A correlation in the Ising antiferromagnet on the kagome lattice

The infinite kagome lattice has sites A, B and C in each cell (x,y). The bonds are A–B, A–B(−1,0), A–C, A–C(0,−1), B–C, B–C(1,−1) and their translates, where a bare letter means cell 0. Each site has a spin + or −, and δᵢⱼ is 1 for equal spins and 0 otherwise. The Boltzmann weight has a factor (3/5)^δᵢⱼ for each bond. Up to a shift of the energy's zero, that is H = −ΣJσᵢσⱼ with βJ = −0.255. Bound ⟨δᵢⱼ⟩ on sites A and B(−1,0), averaged over the lattice's symmetries, in any periodic Gibbs state.

Bounds are rounded outwards (lower ones down, upper ones up), and the gaps between them come from the printed numbers.

Averaging over lattice symmetries and reversing all spins keeps a state Gibbs. In a Gibbs state any finite set of free sites has Boltzmann probabilities given its boundary (the Dobrushin–Lanford–Ruelle equations), but the boundary's distribution is unknown. So any quantity's average lies between its least and greatest conditional mean, and terms that average to zero by symmetry may be added to it first. The tables give these conditional means, with one boundary state for each distinct row of means, and in each ⟨X⟩ is the wanted average.

Let site 0 = A be free, with the boundary 1 = B, 2 = B(−1,0), 3 = C, 4 = C(0,−1). Take X = (δ₀₁ + δ₀₂ + δ₀₃ + δ₀₄)/4 and Y = (δ₁₃ + δ₂₄)/2. By symmetry ⟨X⟩ = ⟨Y⟩.
boundary | odds +:− | X | Y | X − (5/18)(X − Y)
++++ | 81:625 | 81/706 | 1 | 0.3606
+++− | 9:25 | 13/34 | 1/2 | 0.415
++−− | 1:1 | 1/2 | 0 | 0.361
+−+− | 1:1 | 1/2 | 1 | 0.639
X − (5/18)(X − Y) is least at ++++, so ⟨X⟩ ≥ 0.3606. X is greatest at ++−− and +−+−, so ⟨X⟩ ≤ 1/2.

Let sites 0 = B(−1,0) and 1 = A be free, with the boundary 2 = A(−1,0), 3 = C(−1,0), 4 = C(0,−1), 5 = B, 6 = C. Take X = δ₀₁, Y = (δ₀₄ + δ₁₄)/2 and V = (δ₀₂ + δ₀₃ + δ₀₄ + δ₁₄ + δ₁₅ + δ₁₆ + δ₂₃ + δ₅₆)/8. By symmetry ⟨X⟩ = ⟨Y⟩ and ⟨X⟩ = ⟨V⟩.
boundary | odds ++:+−:−+:−− | X | Y | V | X − (1/3)(X − Y) − (3/11)(X − V) | X − (9/13)(X − Y) + (9/17)(X − V)
+++++ | 729:5625:5625:15625 | 0.5925 | 0.2302 | 0.4226 | 0.425 | 0.432
++++− | 81:225:625:625 | 353/778 | 253/778 | 148/389 | 0.391 | 0.404
+++−− | 81:81:625:225 | 153/506 | 217/506 | 87/184 | 0.391 | 0.300
++−++ | 9:25:25:25 | 17/42 | 25/42 | 101/168 | 0.522 | 0.433
++−+− | 9:9:25:9 | 9/26 | 1/2 | 6/13 | 0.429 | 0.392
+−++− | 9:25:25:25 | 17/42 | 17/42 | 59/168 | 103/264 | 1237/2856
X − (1/3)(X − Y) − (3/11)(X − V) is least at +−++−, so ⟨X⟩ ≥ 103/264. X − (9/13)(X − Y) + (9/17)(X − V) is greatest at +−++−, so ⟨X⟩ ≤ 1237/2856.

Let sites 0 = A, 1 = B and 2 = A(1,0) be free, with the boundary 3 = B(−1,0), 4 = C, 5 = C(0,−1), 6 = C(1,−1), 7 = B(1,0), 8 = C(1,0). Take X = (δ₀₁ + δ₁₂)/2, Y = (δ₀₄ + δ₂₆)/2, V = (δ₁₃ + δ₁₇)/2 and W = δ₄₆. By symmetry ⟨X⟩ = ⟨Y⟩ and ⟨V⟩ = ⟨W⟩.
boundary | X | Y | V | W | X − (3/13)(X − Y) + (1/23)(V − W) | X − (4/33)(X − Y) + (1/29)(V − W)
++++++ | 0.482 | 0.203 | 0.408 | 1 | 0.392 | 0.428
+++++− | 151/326 | 0.313 | 353/978 | 1 | 0.401 | 0.423
++++−+ | 151/326 | 0.313 | 1/2 | 1 | 0.407 | 0.428
++++−− | 0.441 | 0.441 | 1/2 | 1 | 0.419 | 0.424
+++−++ | 0.3563 | 0.4084 | 353/578 | 0 | 0.395 | 0.384
+++−+− | 253/642 | 185/642 | 353/642 | 0 | 0.394 | 0.400
+++−−+ | 253/642 | 185/642 | 1/2 | 0 | 0.39138 | 0.398
+++−−− | 0.4250 | 0.1897 | 1/2 | 0 | 0.392 | 0.414
++−++− | 389/914 | 389/914 | 289/914 | 1 | 0.396 | 0.402
++−+−+ | 389/914 | 389/914 | 1/2 | 1 | 0.404 | 0.408
++−+−− | 13/34 | 321/578 | 1/2 | 1 | 0.401 | 0.386
++−−++ | 189/514 | 1/2 | 289/514 | 0 | 0.423 | 0.403
++−−+− | 13/34 | 13/34 | 1/2 | 0 | 0.404 | 0.400
+−++−+ | 189/514 | 1/2 | 1/2 | 0 | 0.420 | 0.401
+−++−− | 13/34 | 21/34 | 1/2 | 0 | 0.458 | 0.42811
+−+−++ | 117/370 | 253/370 | 289/370 | 1 | 0.392 | 0.353
+−+−+− | 13/34 | 321/578 | 25/34 | 1 | 0.411 | 0.394
+−−−+− | 389/914 | 389/914 | 625/914 | 1 | 0.412 | 0.415
X − (3/13)(X − Y) + (1/23)(V − W) is least at +++−−+, so ⟨X⟩ ≥ 0.3913. X − (4/33)(X − Y) + (1/29)(V − W) is greatest at +−++−−, so ⟨X⟩ ≤ 0.4282.

Let sites 0 = C(0,−1), 1 = B(−1,0) and 2 = A be free, with the boundary 3 = A(0,−1), 4 = B(0,−1), 5 = A(−1,0), 6 = C(−1,0), 7 = B, 8 = C. Take X = (δ₀₁ + δ₀₂ + δ₁₂)/3 and Y = (δ₀₃ + δ₀₄ + δ₁₅ + δ₁₆ + δ₂₇ + δ₂₈)/6. By symmetry ⟨X⟩ = ⟨Y⟩.
boundary | X | Y | X + (1/9)(X − Y) | X − (5/17)(X − Y)
++++++ | 0.4694 | 0.3446 | 0.483 | 0.4327
+++++− | 0.4244 | 0.3674 | 0.431 | 0.408
++++−− | 0.387 | 0.242 | 0.403 | 0.344
+++−+− | 17/42 | 43/102 | 0.403 | 0.410
+++−−− | 0.3867 | 0.3208 | 0.3940 | 0.367
+−+−+− | 17/42 | 1/2 | 0.3942 | 103/238
X + (1/9)(X − Y) is least at +++−−−, so ⟨X⟩ ≥ 0.3940. X − (5/17)(X − Y) is greatest at +−+−+−, so ⟨X⟩ ≤ 103/238.

Using every such identity gives a linear program for the boundary states' probabilities. Each row below adds one set of free sites, which replaces any that it contains. Gaps are relative to |⟨δᵢⱼ⟩ − 1/2|, the distance from random states, which is 0.0953 at the last row's midpoint.
region added | unknowns | ⟨δᵢⱼ⟩ ≥ | ⟨δᵢⱼ⟩ ≤ | gap | time
each single site | 5 | 0.360 | 0.500 | 147% | <0.01 s
B(−1,0), A | 10 | 0.390 | 0.433 | 45% | 0.01 s
C(0,−1), B(−1,0), A | 10 | 0.394 | 0.433 | 41% | <0.01 s
A, B, A(1,0) | 30 | 0.394 | 0.418 | 25% | 0.03 s
A, C, B(−1,1), A(0,1) | 64 | 0.4011 | 0.4089 | 8.2% | 0.06 s
B(0,−1), C(0,−1), A(1,−1), A, B | 100 | 0.4011 | 0.4089 | 8.2% | 0.1 s
B(0,−1), C(0,−1), A(1,−1), C(1,−1), A, B | 72 | 0.4011 | 0.4089 | 8.2% | 0.07 s
A, B, C, A(1,0), C(1,0), A(0,1), B(0,1) | 36 | 0.4027 | 0.4066 | 4.1% | 0.08 s
A, B, C, A(1,0), C(1,0), A(0,1), B(0,1), A(1,1) | 44 | 0.4027 | 0.4062 | 3.7% | 0.1 s
A, B, C, A(1,0), B(1,0), C(1,0), A(0,1), B(0,1), C(0,1) | 96 | 0.4040 | 0.4054 | 1.5% | 0.8 s

In row 8, the range is [0.3774, 0.4593] from one region and its own symmetries alone, the same with identities between single sites and [0.4027, 0.4067] with those between pairs. With the weight (3/5)^(δᵢⱼ) changed to w^(δᵢⱼ), row 8 gives [0.3449, 0.3494] at w = 1/4, [0.3640, 0.3704] at w = 2/5, [0.4379, 0.4392] at w = 3/4 and [0.4584, 0.4589] at w = 5/6.